Bazley's bounds for two electrons on a sphere around a magnetic monopole, with screened Coulomb repulsion

Two electrons on a sphere that is pierced evenly by five flux quanta have H = ½(π₁² + π₂²) + V, with V = 80/(0.25r + r³) along the chord r, for unit radius. The π are kinetic momenta, every Landau level is kept, and there is no Zeeman term. E is the lowest level with total angular momentum 0, whose states are spatially antisymmetric.

Bounds are rounded outwards (lower ones down, upper ones up). Gaps come from the printed numbers.

Write the state as f(r) times the free state in the lowest Landau level. On f, H = 5/2 + K + V, and means ⟨…⟩ have the weight r¹¹ on [0, 2]. Here Krᵏ = ¼k(k + 12) rᵏ − k(k + 10) rᵏ⁻², so Kr² = −24 + 7r² and Kr⁴ = −56r² + 16r⁴. ⟨Krᵏ⟩ = 0 and ⟨r⟩ = 24/13 give ⟨r²⟩ = 24/7, ⟨r³⟩ = 32/5, ⟨r⁴⟩ = 12, ⟨r⁵⟩ = 384/17, ⟨r⁶⟩ = 128/3, ⟨r⁷⟩ = 1536/19, ⟨r⁸⟩ = 768/5, ⟨r⁹⟩ = 2048/7 and ⟨r¹¹⟩ = 24576/23.

K has eigenfunctions f₀ = 1, f₁ = 1 − (7/24)r² and f₂ = 1 − (2/3)r² + (3/28)r⁴, at 0, 7 and 16, and ⟨f₁²⟩ = ⟨1 − (7/12)r² + (49/576)r⁴⟩ = 1 − 2 + 49/48 = 1/48 and ⟨f₂²⟩ = ⟨1 − (4/3)r² + (83/126)r⁴ − (1/7)r⁶ + (9/784)r⁸⟩ = 1 − 32/7 + 166/21 − 128/21 + 432/245 = 1/735. If P projects on the first n, Schwarz's inequality gives Bazley's V ≥ P(PV⁻¹P)⁻¹P. K plus this smaller operator is an n × n matrix with all other levels untouched, so its levels are lower bounds. V⁻¹ = (0.25r + r³)/80 needs
⟨f₀|0.25r + r³|f₀⟩ = ⟨(1/4)r + r³⟩ = 6/13 + 32/5 = 446/65
⟨f₀|0.25r + r³|f₁⟩ = ⟨(1/4)r + (89/96)r³ − (7/24)r⁵⟩ = 6/13 + 89/15 − 112/17 = −641/3315
⟨f₁|0.25r + r³|f₁⟩ = ⟨(1/4)r + (41/48)r³ − (1295/2304)r⁵ + (49/576)r⁷⟩ = 6/13 + 82/15 − 1295/102 + 392/57 = 13771/125970
⟨f₀|0.25r + r³|f₂⟩ = ⟨(1/4)r + (5/6)r³ − (215/336)r⁵ + (3/28)r⁷⟩ = 6/13 + 16/3 − 1720/119 + 1152/133 = 242/88179
⟨f₁|0.25r + r³|f₂⟩ = ⟨(1/4)r + (73/96)r³ − (445/504)r⁵ + (2369/8064)r⁷ − (1/32)r⁹⟩ = 6/13 + 73/15 − 7120/357 + 9476/399 − 64/7 = −583/62985
⟨f₂|0.25r + r³|f₂⟩ = ⟨(1/4)r + (2/3)r³ − (589/504)r⁵ + (157/252)r⁷ − (439/3136)r⁹ + (9/784)r¹¹⟩ = 3123454/496888665.
Normalized, V⁻¹ ≈ [[0.08577, −0.01675, 0.0009300], [−0.01675, 0.06559, −0.02173], [0.0009300, −0.02173, 0.05775]], which is inverted before rounding.
n = 1 gives the level 80/(446/65) ≈ 11.659, but f₁ stays at 7, so only E − 5/2 ≥ 7.
For n = 2, inverting and adding K gives [[12.271, 3.133], [3.133, 23.046]], with lowest eigenvalue 17.6585 − √(5.3875² + 3.133²) ≈ 11.426 < 16, so E − 5/2 ≥ 11.426.
For n = 3, inverting and adding K gives [[12.3347, 3.5224, 1.1269], [3.5224, 25.4233, 6.8759], [1.1269, 6.8759, 35.8844]], with lowest eigenvalue 11.431 < 27, so E − 5/2 ≥ 11.430.

Rayleigh–Ritz in the same functions gives upper bounds. Here are the bounds on E − 5/2, with gaps relative to V's shift of this level, about 11.4.
n | lower | upper | gap
1 | 7.000 | 12.348 | 47%
2 | 11.426 | 11.452 | 0.23%
4 | 11.43068858 | 11.43068871 | 1.1×10⁻⁶%
8 | 11.43068865173 | 11.43068865225 | 4.6×10⁻⁹%
Even functions miss the cusp f′(0)/f(0) = 320/11. Altogether 13.93068865173 ≤ E ≤ 13.93068865225.